The critical coupling of a finite-range well in three dimensions

(a) A particle in three dimensions has H = p² − λv, with ħ = 1, v = 1 + r³ for r < 1 and v = 0 beyond. Enclose the coupling λ₁ above which it has a negative level.
(b) As in (a), with v = 1 + 2r³ in place of 1 + r³.

Bounds are rounded outwards (lower ones down, upper ones up), and β is rounded up. Gaps and percentages come from the rounded numbers as printed.

(a) The lowest state f is radial. Here ∇²f = f″ + 2f′/r, with weight r². At zero energy f ∝ 1/r outside, so f′(1) = −f(1). Let G invert f ↦ −∇²f; here Grⁿ = (n + 3 − rⁿ⁺²)/((n + 2)(n + 3)). Then 1/λ₁ is the top eigenvalue of the positive Birman–Schwinger operator K = Gv. The trace of K is (Gv)(0) = 1/2 + 1/5 = 7/10, so λ₁ ≥ 10/7 > 1.4285.

For f > 0 and g = Kf, −∇²g = vf, so Barta's inequality and the Rayleigh quotient of g give inf f/g ≤ λ₁ ≤ ∫vfg/∫vg². Integrals use ∫rⁿ = 1/(n + 3) with the weight.

With f = 1, vf = 1 + r³ and g = (1/30)h, where h = 21 − 5r² − r⁵.
  (21 − 5r² − r⁵)(f/g − 10/7) = 50r²/7 + 10r⁵/7 ≥ 0
  ∫vfh = 7 − 1 + 7/2 − 3/4 − 1/11 = 381/44
  ∫vh² = 147 − 42 + 147/2 + 25/7 − 63/2 + 7/2 − 42/11 + 11/13 + 1/16 = 2421009/16016
So λ₁ ≥ 10/7 > 1.4285 and λ₁ ≤ 30·(381/44)/(2421009/16016) < 1.7186.

By the trace, K's other eigenvalues are at most 7/10 − 269001/462280 ≤ 0.12 = β. This f has ∫vf² = 1/3 + 1/6 = 1/2, and Temple's inequality for K gives λ₁ ≥ (∫vfg − β∫vf²)/(∫vg² − β∫vfg) = (127/440 − 0.12·(1/2))/(269001/1601600 − 0.12·(127/440)) > 1.7149.

So 1.7149 ≤ λ₁ ≤ 1.7186, a gap of 0.22% of λ₁ itself. Numerically (uncertified) λ₁ ≈ 1.71723. On the same scale the lower bounds 1.4285, 1.4285 and 1.7149 miss it by 17%, 17% and 0.14%, and the upper by 0.080%.

(b) The trace of K is (Gv)(0) = 1/2 + 2/5 = 9/10, so λ₁ ≥ 10/9 > 1.11111.

With f = 1, vf = 1 + 2r³ and g = (1/30)h, where h = 27 − 5r² − 2r⁵.
  (27 − 5r² − 2r⁵)(f/g − 10/9) = 50r²/9 + 20r⁵/9 ≥ 0
  ∫vfh = 9 − 1 + 9 − 3/2 − 4/11 = 333/22
  ∫vh² = 243 − 54 + 243 + 25/7 − 81 + 7 − 216/11 + 44/13 + 1/2 = 692331/2002
So λ₁ ≥ 10/9 > 1.11111 and λ₁ ≤ 30·(333/22)/(692331/2002) < 1.31309.

By the trace, K's other eigenvalues are at most 9/10 − 230777/303030 ≤ 0.14 = β. This f has ∫vf² = 1/3 + 1/3 = 2/3, and Temple's inequality for K gives λ₁ ≥ (∫vfg − β∫vf²)/(∫vg² − β∫vfg) = (111/220 − 0.14·(2/3))/(230777/600600 − 0.14·(111/220)) > 1.31123.

So 1.31123 ≤ λ₁ ≤ 1.31309, a gap of 0.14% of λ₁ itself. Numerically (uncertified) λ₁ ≈ 1.312409. On the same scale the lower bounds 1.11111, 1.11111 and 1.31123 miss it by 15%, 15% and 0.090%, and the upper by 0.052%.